Glauber dynamics of the hard-core gas on the triangular lattice

Every site of the triangular lattice (each site has 6 neighbours) has a particle (●) or none (○). A configuration's weight has a factor 0 per bond with both ends occupied and 1/2 per particle. At rate 1 each site is redrawn given the rest. Bound the generator's least nonzero decay rate Δ, for all large periodic systems whose sides are multiples of 6 cells.

All bounds and ranges are rounded outwards (lower limits down, upper ones up). The percentage width comes from the printed bounds.

Dobrushin's bound. A one-site difference between two coupled copies heals at rate 1. It spreads to a neighbour no faster than its influence, the total variation by which it changes that neighbour's law. So Δ ≥ 1 − Σ influence. Throughout, outside neighbours are treated as independent, even if shared or adjacent, which only adds cases. A site's law, as one neighbour (the partner) changes, with one row for each value of its odds:
other neighbours | odds ●:○ without the partner | P(●) if the partner is ●, ○ | influence
●●●●● | 0:1 | 0, 0 | 0
○○○○○ | 1:2 | 0, 1/3 | 1/3
Here 1 − (6·1/3) is −1, so it fails.

Pairs. Minus the generator is a sum H of projectors hₓ = 1 − (conditional average over site x), which commute unless adjacent, so H² ≥ H + Σ{h,h′} over bonds. Also {h,h′} ≥ −c(h + h′), with c the two sites' maximal correlation given the rest. The largest distinct values:
their odds without each other | joint weights | c²
1:2, 1:2 | [[0,1], [1,2]] | 1²/(1·3·1·3) = 1/9
So the largest c equals the largest influence, and this gains nothing on Dobrushin.

Clusters. A semidefinite program shares the products in H² among the bonds and the connected sets of k sites, so that each set's Σb{h,h′} + Σah is ≥ 0 for every boundary. Then Δ ≥ 1 − Σa, summed over the sets that contain a site.
k | shapes | boundary cases | Δ ≥ (each a constant) | Δ ≥ (each a depends on the neighbours) | unknowns in the latter | seconds
2 | 1 | 2 | fails (≈ −1.0) | fails (≈ −1.0) | 1 | 0.02
3 | 2 | 10 | none | none | 7 | 0.05
4 | 4 | 37 | 0.123 | 0.123 | 23 | 0.1
5 | 8 | 162 | 0.187 | 0.187 | 77 | 0.7
Without the positive products of non-neighbours, k = 5 gives 0.0238.

Upper bound. Δ ≤ ⟨H²⟩/⟨H⟩ for any test function. Take Σεₓuₓ, with u = 1, 0 on ●, ○ and ε having phases in multiples of π/3 whose differences have mean cosine −1/2 (averaging over the pattern's symmetric images gives every such bond that mean). With dₓ = hₓuₓ, the ratio is 1 + 2Σ_bonds Re(ε*ε′)⟨dd′⟩/Σ_sites |ε|²⟨d²⟩. Each average lies between its extremes over all boundary conditions of a surrounding patch:
patch | ⟨d²⟩ | ⟨dd′⟩ | Δ ≤
10 sites (0.03 s) | 0.047 to 0.223 | 0.0074 to 0.0556 | 0.901
14 sites (0.06 s) | 0.047 to 0.199 | 0.0074 to 0.0494 | 0.889
20 sites (1 s) | 0.047 to 0.105 | 0.0074 to 0.033 | 0.789
Per cell, the last is 1 + (−3·0.0074)/(0.105). So 0.187 ≤ Δ ≤ 0.789, a width of 76% of the upper bound.